Sturmian bounds for LiH₆⁸⁺ as a piece of the simple cubic lattice

Nuclei 1–7, of charges 1, 3, 1, 1, 1, 1, 1, are fixed at (0,1,0), (0,1,1), (1,0,0), (1,1,0), (1,1,1), (1,2,0) and (2,1,1), in units of 0.5. An electron in ℝ³, at distances r₁, …, r₇ from them, has H = −½Δ − 1/r₁ − 3/r₂ − 1/r₃ − … − 1/r₇ in atomic units. We enclose its ground energy E.

Bounds are rounded outwards (lower ones down, upper ones up), and the ratios Mv/v up for E's lower bound and down for its upper one. Gaps and percentages of −E come from the printed bounds.

The point group Cs makes the sites within {3,6} equivalent. The table gives the distances Rᵢⱼ, the potential of the other charges Zⱼ, and ⟨H⟩ (rounded up) in each nucleus's own 1s orbital. Distances, overlaps and matrices are shown rounded, but used unrounded.
site | to 1 | to 2 | to 3 | to 4 | to 5 | to 6 | to 7 | Σ Zⱼ/Rᵢⱼ | 1s energy
1 | 0 | 0.5 | 0.707 | 0.5 | 0.707 | 0.707 | 1.12 | 13.1 | −7.25
2 | 0.5 | 0 | 0.866 | 0.707 | 0.5 | 0.866 | 1 | 8.72 | −12.6
3 | 0.707 | 0.866 | 0 | 0.5 | 0.707 | 1 | 0.866 | 10.4 | −6.87
4 | 0.5 | 0.707 | 0.5 | 0 | 0.5 | 0.5 | 0.707 | 13.7 | −7.39
5 | 0.707 | 0.5 | 0.707 | 0.5 | 0 | 0.707 | 0.5 | 14.2 | −7.46
7 | 1.12 | 1 | 0.866 | 0.707 | 0.5 | 0.866 | 0 | 9.62 | −6.65
Site 2 gives E ≤ −12.6, and merging all 9 units of charge gives E ≥ −40.5.

In the inner product of −½Δ + k²/2, k/rᵢ = Σₙ Pᵢₙ/n, where Pᵢₙ projects on the n² Sturmians of shell n about site i (hydrogen orbitals, all with exponent k). So H ≥ −k²/2 exactly when K = Σ ZᵢPᵢₙ/n is at most k (Birman–Schwinger). Past shell N, replacing 1/n by 1/(N+1) raises K and gives a lower bound on E, while replacing it by 0 gives an upper bound. As Σₙ Pᵢₙ = 1, either leaves a finite matrix.

For N = 1, K ≤ 4.5 + ½Σ ZᵢPᵢ₁, and that sum's nonzero eigenvalues are those of Mᵢⱼ = S(Rᵢⱼ)Zⱼ, with the overlap S(R) = (1+kR)e^(−kR). For a positive v, the top one lies between the least and greatest (Mv)ᵢ/vᵢ (Collatz–Wielandt). At k = 6.2, S(0.5) = 0.185, S(0.707) = 0.067, S(0.866) = 0.030, S(1) = 0.015 and S(1.12) = 0.0077. Here are M, with its columns summed over equivalent sites, and a v:
M | 1 | 2 | 3,6 | 4 | 5 | 7 | v | Mv/v
1 | 1 | 0.554 | 0.134 | 0.185 | 0.067 | 0.008 | 1 | 2.503
2 | 0.185 | 3 | 0.059 | 0.067 | 0.185 | 0.015 | 2 | 3.256
3 | 0.067 | 0.089 | 1.015 | 0.185 | 0.067 | 0.030 | 1 | 1.542
4 | 0.185 | 0.201 | 0.369 | 1 | 0.185 | 0.067 | 1 | 2.209
5 | 0.067 | 0.554 | 0.134 | 0.185 | 1 | 0.185 | 1 | 2.680
7 | 0.008 | 0.044 | 0.059 | 0.067 | 0.185 | 1 | 1 | 1.407
So K ≤ 4.5 + 3.256/2 ≤ 6.2, and E ≥ −19.22.
For the upper bound, K ≥ Σ ZᵢPᵢ₁. At k = 3.8, S(0.5) = 0.434, S(0.707) = 0.251, S(0.866) = 0.160, S(1) = 0.107 and S(1.12) = 0.075. Here are M, with its columns summed over equivalent sites, and a v:
M | 1 | 2 | 3,6 | 4 | 5 | 7 | v | Mv/v
1 | 1 | 1.301 | 0.502 | 0.434 | 0.251 | 0.075 | 5 | 4.011
2 | 0.434 | 3 | 0.319 | 0.251 | 0.434 | 0.107 | 8 | 3.814
3 | 0.251 | 0.479 | 1.107 | 0.434 | 0.251 | 0.160 | 3 | 3.906
4 | 0.434 | 0.753 | 0.867 | 1 | 0.434 | 0.251 | 4 | 4.366
5 | 0.251 | 1.301 | 0.502 | 0.434 | 1 | 0.434 | 5 | 4.154
7 | 0.075 | 0.322 | 0.319 | 0.251 | 0.434 | 1 | 2 | 4.541
So K reaches 3.814 ≥ 3.8, and E ≤ −7.22.

More shells, with k tuned, give these bounds in interval arithmetic. Only functions invariant under Cs are needed, as the ground state is positive.
N | functions | tail 9/(N+1) | lower | upper | gap/(−E) | time
1 | 6 | 9/2 | −18.5 | −7.4 | 81% | 20 ms
2 | 25 | 3 | −14.7 | −11.2 | 25% | 20 ms
3 | 64 | 9/4 | −14.02 | −13.10 | 6.7% | 20 ms
4 | 130 | 9/5 | −13.88 | −13.54 | 2.5% | 30 ms
6 | 371 | 9/7 | −13.81 | −13.69 | 0.87% | 90 ms
8 | 804 | 1 | −13.784 | −13.732 | 0.38% | 0.5 s
11 | 1936 | 3/4 | −13.774 | −13.750 | 0.17% | 3.7 s
From N = 6 to 11 the gap falls like N^−2.7. The upper bound passes site 2's −12.6 by N = 3. An uncertified Ritz calculation in 346 Gaussians gives −13.764.

A cut only misprices the weight beyond it. Here, uncertified, are the N = 11 trial state's weights ⟨Pᵢₙ⟩ in percent, the Gaussians' ⟨1/rᵢ⟩ = −∂E/∂Zᵢ, and the same derivative of the N = 2 lower bound.
site | n=1 | 2 | 3 | 4 | 5 | n>5 | ⟨1/rᵢ⟩ | at N=2
1 | 25.8 | 48.9 | 19.9 | 2.1 | 1.2 | 2.1 | 2.09 | 2.25
2 | 61.2 | 29.7 | 8.1 | 0.6 | 0.2 | 0.2 | 2.87 | 3.82
3 | 7.0 | 28.7 | 39.3 | 15.2 | 3.6 | 6.2 | 1.43 | 1.64
4 | 22.8 | 42.6 | 23.6 | 4.8 | 2.4 | 3.8 | 1.95 | 1.99
5 | 32.6 | 47.3 | 15.1 | 1.8 | 1.1 | 2.1 | 2.25 | 2.32
7 | 3.7 | 19.1 | 36.6 | 24.8 | 6.7 | 9.1 | 1.23 | 1.53
So ⟨−½Δ⟩ ≈ −13.76 + 2.09 + 3×2.87 + 2×1.43 + 1.95 + 2.25 + 1.23 ≈ 5.2. Cutting only some sites from 8 shells to 2 drops the lower bound from −13.79 to −14.05 for {3,6} (1.9% of −E), −13.98 for {7} (1.4%), −13.85 for {4} (0.44%), −13.82 for {1} (0.22%), −13.82 for {5} (0.22%) and −13.80 for {2} (0.073%).

Multiplying every length by t, at N = 8, with the nuclear repulsion U ≥ 48.85/t:
t | E | gap/(−E) | E + U at least
0.25 | [−28.134, −28.121] | 0.046% | 167
0.5 | [−20.585, −20.563] | 0.11% | 77.1
0.75 | [−16.407, −16.373] | 0.21% | 48.7
1 | [−13.784, −13.732] | 0.38% | 35.0
1.25 | [−12.008, −11.929] | 0.66% | 27.0
1.5 | [−10.75, −10.63] | 1.1% | 21.8
2 | [−9.15, −8.91] | 2.7% | 15.2
E rises with t (Lieb–Simon), so each row's lower bound holds out to the next, starting from −40.5 at t = 0. That keeps E + U above Li²⁺'s −4.5 for all t ≤ 2.